Bottom of the lowest band, from local energies, in a base-centred orthorhombic lattice with space group Cmmm

A particle in the infinite continuum has H = −∇² + V, where

V = −4 C₁ − 4 C₂
C₁ = cos x cos y
C₂ = cos x cos y cos z

The coordinates are the phases bᵢ·r of the conventional cell's reciprocal basis, so ∇² = ∂x² + 1.5∂y² + 2∂z², with energies in units of ħ²b₁²/2m. Reciprocal vectors G = (h, j, l) have integer entries with h + j even, and |G|² = h² + 1.5j² + 2l². Bound the least energy E₀, which is measured from V's mean.

Bounds are rounded outwards (lower ones down, upper ones up). Percentages come from the printed numbers.

Term by term, V ≥ v = −(4×1 + 4×1) = −8. To improve on E₀ ≥ −8, write H = (∇ + ∇S)†·(∇ + ∇S) + ε, with S real and periodic. Here ε = V + ∇²S − |∇S|² is the local energy of exp(−S). The first term is nonnegative and annihilates exp(−S), so min ε ≤ E₀ ≤ max ε (Barta).

Build S from C₁ and C₂. Each symmetrized wave C below has −∇²C = tC, so its coefficient in ∇Cᵢ·∇Cⱼ is that in CᵢCⱼ times (tᵢ + tⱼ − t)/2.

wave | t | size at most
C₁ | 2.5 | 1
C₂ | 4.5 | 1
C₃ = cos z | 2 | 1
C₄ = cos 2x | 4 | 1
C₅ = cos 2x cos z | 6 | 1
C₆ = cos 2y | 6 | 1
C₇ = cos 2y cos z | 8 | 1
C₈ = cos 2z | 8 | 1
C₉ = cos 2x cos 2y | 10 | 1
C₁₀ = cos 2x cos 2y cos z | 12 | 1
C₁₁ = cos 2x cos 2z | 12 | 1
C₁₂ = cos 2y cos 2z | 14 | 1
C₁₃ = cos 2x cos 2y cos 2z | 18 | 1

C₁² = 1/4 + (1/4) C₄ + (1/4) C₆ + (1/4) C₉, so |∇C₁|² = 5/8 + (1/8) C₄ − (1/8) C₆ − (5/8) C₉
C₁C₂ = (1/4) C₃ + (1/4) C₅ + (1/4) C₇ + (1/4) C₁₀, so ∇C₁·∇C₂ = (5/8) C₃ + (1/8) C₅ − (1/8) C₇ − (5/8) C₁₀
C₂² = 1/8 + (1/8) C₄ + (1/8) C₆ + (1/8) C₈ + (1/8) C₉ + (1/8) C₁₁ + (1/8) C₁₂ + (1/8) C₁₃, so |∇C₂|² = 9/16 + (5/16) C₄ + (3/16) C₆ + (1/16) C₈ − (1/16) C₉ − (3/16) C₁₁ − (5/16) C₁₂ − (9/16) C₁₃

For S = s₁C₁ + s₂C₂, ε has mean −0.625 s₁² − 0.5625 s₂², and its terms include C₁ times −4 − 2.5 s₁ and C₂ times −4 − 4.5 s₂.

The coefficients −1.6 and −8/9 would make ∇²S cancel V. Tuned for a term-by-term estimate, S = −0.88 C₂ gives
ε = −0.4356 − 4 C₁ − 0.04 C₂ − 0.242 C₄ − 0.1452 C₆ − 0.0484 C₈ + 0.0484 C₉ + 0.1452 C₁₁ + 0.242 C₁₂ + 0.4356 C₁₃.
The waves add up to at most 5.347 in size, so E₀ ≥ −5.79.

Tuned for the true minimum, S = −0.61 C₁ − 0.71 C₂ gives
ε = −0.51611875 − 2.475 C₁ − 0.805 C₂ − 0.541375 C₃ − 0.20404375 C₄ − 0.108275 C₅ − 0.04800625 C₆ + 0.108275 C₇ − 0.03150625 C₈ + 0.26406875 C₉ + 0.541375 C₁₀ + 0.09451875 C₁₁ + 0.15753125 C₁₂ + 0.28355625 C₁₃.
At (0, 0, π/2), ε ≈ −3.48, and subdivision proves −3.65 ≤ ε ≤ 3.3 everywhere.

Since min ε is concave in S, it can be maximized numerically, and then proved by subdivision. The listed waves join S in order of their terms' sizes in the last ε above. The shortfall is measured from the upper end of −2.4212 ≤ E₀ ≤ −2.4211, which Ritz's method and a Schur complement give in 737 fully symmetric functions (the ground state is positive, so it has that symmetry).

waves in S | rounded coefficients of C₁, C₂ | E₀ ≥ | relative shortfall | time
C₁ and C₂ | −0.61, −0.72 | −3.65 | 51% | 46 ms
+ C₃, C₁₀ | −1.2, −0.59 | −3.03 | 25% | 0.3 s
+ C₄, C₉, C₁₃ | −1.3, −0.54 | −2.79 | 15% | 1.7 s
+ C₅, C₆, C₇, C₈, C₁₁, C₁₂ | −1.4, −0.44 | −2.66 | 9.9% | 0.6 s
+ 13 more from the previous row's ε | −1.5, −0.55 | −2.500 | 3.3% | 0.8 s

Second-order perturbation theory gives −4²×(1/4)/2.5 − 4²×(1/8)/4.5 ≈ −2.044, which is provably too high, by about 16% of |E₀|.

Scale V by λ, and compare the first row's bound and relative shortfall with those of the Schur complement on the 5 functions of least t, which lowers λV among the rest to a floor proved afresh for each λ. Barta's bounds use the unrounded coefficients.

λ | E₀ at most | floor of λV | rounded coefficients in S | Barta | Schur
0.25 | −0.1335 | −2 | −0.27, −0.23 | −0.432 (224%) | −0.1351 (1.2%)
1 | −2.4211 | −8 | −0.61, −0.72 | −3.65 (51%) | −3.92 (62%)
4 | −19.8 | −32 | −1.3, −1.7 | −21.7 (9.6%) | −31.9 (61%)
16 | −102.9 | −128 | −2.5, −3.7 | −105.6 (2.6%) | −147 (43%)

Barta's bound is the higher only at λ = 1, 4 and 16.